Quantum bond vibrations in a C₁₉H₁₅⁺ skeleton with one five-membered ring and two six-membered rings

In a Su–Schrieffer–Heeger model without Coulomb terms, 18 π electrons in all, each of spin ½, move on 19 carbon atoms, bonded along 1–2–3–4–5–6–7–8–9–10–5, 7–14–13–12–11–8, 13–15–16–17–18–19–15. The one-electron matrix h has −t on each of the 21 bonds, and each t is the coordinate of its own untruncated oscillator, with the potential (t − 1)²/κ and the quantum ω. In units of an unstrained bond's hopping, κ = 0.6 and ω = 0.05. Enclose the ground energy E, counted from the free oscillators' zero-point energy.

Bounds are rounded outwards (lower ones down, upper ones up), and both terms of a bond's energy are rounded so as to lower it. The tables' gaps come from the printed numbers.

At t = 1, det(x + h) = (x² + x − 1)(x¹⁷ − x¹⁶ − 19x¹⁵ + 18x¹⁴ + 145x¹³ − 129x¹² − 575x¹¹ + 476x¹⁰ + 1280x⁹ − 976x⁸ − 1609x⁷ + 1117x⁶ + 1083x⁵ − 676x⁴ − 339x³ + 189x² + 35x − 18). The occupied Hückel levels are −2.408, −2.158, −1.847, −1.537, −1.333, −1.170, −0.814, −0.618, −0.462, which before rounding give −24.693. A Lewis structure that doubles 1–2, 3–4, 5–10, 7–14, 8–9, 11–12, 13–15, 16–17, 18–19, at t = 1.6, gives E ≤ −9·2.6 = −23.4.

At any geometry the electrons' energy is at least −tr|X| − μ, with X = h − μ, and tr|X| ≤ tr(A + XA⁻¹X)/2 for every matrix A > 0. That is quadratic in the t's, so H lies above a set of softened harmonic oscillators. For μ = 0 and a diagonal A, each atom adds −A/2. A bond gains −ct², with c the mean of 1/A on its two atoms, and its ground energy is −c/(1 − κc) + (ω/2)(√(1 − κc) − 1).
A = 2.1, as in McClelland's bound, gives E ≥ −19·1.05 − 21(0.6667 + 0.0039) = −34.0326. Better, take A = 1.5 on the one atom with one bond, 2 on the 13 atoms with two bonds and 2.4 on the five atoms with three bonds:
one bond of type 1–2: c = 7/12, 1 − κc = 13/20, energy −0.8975 − 0.0049
seven bonds of type 2–2: c = 1/2, 1 − κc = 7/10, energy −0.7143 − 0.0041
eleven bonds of type 2–3: c = 11/24, 1 − κc = 29/40, energy −0.6322 − 0.0038
two bonds of type 3–3: c = 5/12, 1 − κc = 3/4, energy −0.5556 − 0.0034
So E ≥ −(1·1.5 + 13·2 + 5·2.4)/2 − 1·0.9024 − 7·0.7184 − 11·0.636 − 2·0.559 = −33.7952.

From above, relaxing the bonds to t = 1 + κp, with p the bond order, moves the levels to −3.21, −2.87, −2.50, −2.12, −1.82, −1.57, −1.16, −1.05, −0.75, at an elastic cost of 4.771. From the unrounded levels, that determinant gives E ≤ −29.366, and mixing in states with one phonon and one electron–hole pair gives E ≤ −29.401 (30 ms). The unrounded levels' HOMO–LUMO gap goes from 0.061 to 0.366. The tables give upper minus lower bound relative to the upper bound's gain over Hückel, here 4.708. The choice A = |X|, with μ at the Fermi level, makes the inequality exact at one geometry. At the relaxed one its diagonal is 1.42, 1.91, 1.79, 1.76, 2.15, 1.69, 2.17, 2.09, 1.81, 1.78, 1.82, 1.79, 2.14, 1.65, 1.90, 1.73, 1.70, 1.70, 1.73. The first two rows are worked above, and the last bound is a separate certificate with a full matrix A.
A | E ≥ | gap
a number | −34.0326 | 98%
by number of bonds | −33.7952 | 93%
|X| with every t ≈ 1.35 | no bound: the oscillators are unstable | undefined
|X| at the relaxed geometry | no bound: the oscillators are unstable | undefined
optimized (0.2 s) | −29.616 | 4.6%

The optimized A leaves frequencies of 0.10 to 0.85 times ω. Against the determinant it loses 0.250, 17% of that in the potential's minimum and 83% in zero-point energy, while the phonon admixture gains 0.035. Uncertified:
bonds | Hückel p | relaxed t | mean t in the lower bound
1–2 | 0.82 | 1.55 | 1.52
2–3 | 0.52 | 1.24 | 1.27
3–4 | 0.72 | 1.51 | 1.47
4–5 | 0.49 | 1.23 | 1.26
5–6 | 0.54 | 1.40 | 1.38
5–10 | 0.58 | 1.33 | 1.32
6–7 | 0.55 | 1.31 | 1.33
7–8 | 0.50 | 1.30 | 1.30
7–14 | 0.58 | 1.37 | 1.35
8–9 | 0.57 | 1.36 | 1.33
8–11 | 0.53 | 1.28 | 1.31
9–10 | 0.68 | 1.42 | 1.43
11–12 | 0.73 | 1.48 | 1.46
12–13 | 0.56 | 1.27 | 1.29
13–14 | 0.49 | 1.30 | 1.33
13–15 | 0.53 | 1.38 | 1.32
15–16, 15–19 | 0.47 | 1.21 | 1.26
16–17, 18–19 | 0.76 | 1.52 | 1.46
17–18 | 0.47 | 1.17 | 1.24

one change | range of relaxed t | E ≥, relaxed A | E ≥, optimized A | E ≤ | gap
ω = 0.03 | as above | unstable | −29.531 | −29.387 | 3.1%
ω = 0.3 | as above | unstable | −30.476 | −29.545 | 19%
ω = 0.5 | as above | unstable | −31.039 | −29.636 | 28%
ω = 1 | as above | unstable | −32.264 | −29.811 | 48%
κ = 0.1 | 1.04 to 1.09 | −25.548 | −25.529 | −25.459 | 9.1%
κ = 0.2 | 1.07 to 1.18 | −26.381 | −26.347 | −26.236 | 7.2%
κ = 0.3 | 1.10 to 1.27 | unstable | −27.162 | −27.021 | 6.1%
κ = 1.2 | 1.26 to 2.13 | unstable | −34.622 | −34.246 | 3.9%
κ = 1.5 | 1.30 to 2.43 | unstable | −37.166 | −36.700 | 3.9%